The Ising ferromagnet in a field on a three-dimensional net with coordination 3 and 5, from its Lee–Yang zeros

The infinite net has sites A, B, C and D in each cell (r₁,r₂,r₃). The bonds are A–B, A–B(1,0,0), A–C, A–D(0,1,0), A–D(0,0,−1), B–D, C–D, C–D(1,0,0) and their translates, where a bare letter means cell 0. Relative to all spins up, each bond of unlike spins has weight u = e^(−2βJ) = 1/2, and each down spin z = e^(−2βh) = 1/2. Bound p = lim (ln Z)/N per site.

Bounds are rounded outwards (lower ones down, upper ones up), and the table's gaps come from the printed numbers.

By Lee and Yang all zeros lie at z = e^(iθ), so p is the mean of g(x) = ½ ln(1/4 + (1/2)x) over x = 2 − 2cos θ in [0, 4], and g's derivatives alternate in sign. The cluster expansion p = Σ bₖzᵏ gives cₖ = ⟨cos kθ⟩ = −k bₖ, and then ⟨x⟩ = 2 − 2c₁, ⟨x²⟩ = 6 − 8c₁ + 2c₂, and so on.

A cell has two sites of coordination 3 and two sites of coordination 5, eight bonds, no triangles and two four-rings. Expanding the density of down spins on Weitz's tree of self-avoiding walks gives, per cell of four sites:
4b₁ = 2u³ + 2u⁵, so c₁ = −5/64
4b₂ = 5u⁶ − 4u⁸ − 3u¹⁰, so c₂ = −61/2048
4b₃ = 6u⁷ + (2/3)u⁹ − 28u¹¹ + 16u¹³ + (20/3)u¹⁵, so c₃ ≈ −0.02750
4b₄ = 4u⁸ + 28u¹⁰ − (219/2)u¹² + 40u¹⁴ + 122u¹⁶ − 68u¹⁸ − (35/2)u²⁰, so c₄ ≈ −0.02026
4b₅ = 4u⁹ + 54u¹¹ − 140u¹³ − (1668/5)u¹⁵ + 1082u¹⁷ − 538u¹⁹ − 468u²¹ + 290u²³ + (252/5)u²⁵, so c₅ ≈ −0.01744
4b₆ = 4u¹⁰ + 74u¹² + 33u¹⁴ − 1784u¹⁶ + (10271/3)u¹⁸ + 1364u²⁰ − 7816u²² + (13556/3)u²⁴ + 1566u²⁶ − 1230u²⁸ − 154u³⁰, so c₆ ≈ −0.01433
The next cₖ are about −0.0125, −0.0109, −0.00975, −0.00882.

For k = 0, 1, …, the moments mₖ = ⟨xᵏ⟩ begin 1, 69/32, 6723/1024, 361125/16384, then about 77.4814, 279.768. The means of (4 − x)xᵏ begin 59/32, 2109/1024, 69147/16384, then about 10.6838, 30.1574. These means, and the rules and series below, use the unrounded cₖ.

A Gauss, Radau or Lobatto rule replaces the spectrum by a few weighted nodes with the same moments up to order K, fixing none, one or both ends of x's range as nodes. The others are the roots of a polynomial that is orthogonal under the weight which vanishes at those ends. The rule integrates a Hermite interpolant of g, whose remainder has one sign, so rules with a node at 0 give lower bounds and the others upper bounds.
K = 1: Lobatto gives (59/128) g(0) + (69/128) g(4) ≈ −0.3195 + 0.2186, so p ≥ −0.101.
   Gauss gives g(69/32), so p ≤ 0.142.
K = 2: Radau gives (218/747) g(0) + (529/747) g(2241/736) ≈ −0.20228 + 0.20266, so p ≥ 0.0003.
   Radau gives 0.6395 g(1.117) + 0.3605 g(4) ≈ −0.0680 + 0.1462, so p ≤ 0.079.
K = 3: Lobatto gives 0.20967 g(0) + 0.5152 g(2.049) + 0.27513 g(4) ≈ −0.1453 + 0.0625 + 0.1116, so p ≥ 0.028.
   Gauss, from the roots of 223232x² − 918624x + 515169, gives 0.4644 g(0.6698) + 0.5356 g(3.445) ≈ −0.1245 + 0.1819, so p ≤ 0.058.
K = 4: Radau, from the roots of x² − 5.0565x + 5.1743, gives 0.1617 g(0) + 0.4025 g(1.425) + 0.4358 g(3.632) ≈ −0.112 − 0.008 + 0.158, so p ≥ 0.038.
   Radau, from the roots of x² − 3.1095x + 1.1844, gives 0.3615 g(0.4444) + 0.4183 g(2.665) + 0.2202 g(4) ≈ −0.1356 + 0.0960 + 0.0893, so p ≤ 0.050.

Gaps are relative to the last row's midpoint, p ≈ 0.0444, and K = 9 is skipped.
K | p ≥ | p ≤ | gap/p
5 | 0.0419 | 0.0467 | 11%
6 | 0.0433 | 0.0454 | 4.7%
7 | 0.04395 | 0.04484 | 2.0%
8 | 0.04421 | 0.04461 | 0.90%
10 | 0.044376 | 0.044456 | 0.18%
These rules and 10 exact moments took 2 s. Up to K = 1 the lower rules don't beat the trivial p ≥ 0. The cluster expansion begins 5/128 + 61/16384 + 901/786432 + 42493/134217728 ≈ 0.04425. Over a range of z, until the bounds grow wide, K = 8 gives:
z | p ≥ | p ≤
1/10 | 0.007971 | 0.007972
1/4 | 0.020628 | 0.020630
1/2 | 0.04421 | 0.04461
3/4 | 0.066 | 0.081

The magnetization is M = ⟨(3/4)/(1/4 + (1/2)x)⟩. That function's derivatives have the opposite signs, so the K = 10 rules swap sides and give 0.8948 ≤ M ≤ 0.8966. Using only |cₖ| ≤ 1 beyond order 10 would leave a gap of 0.00016 in p, 2.0 times the one in the row K = 10.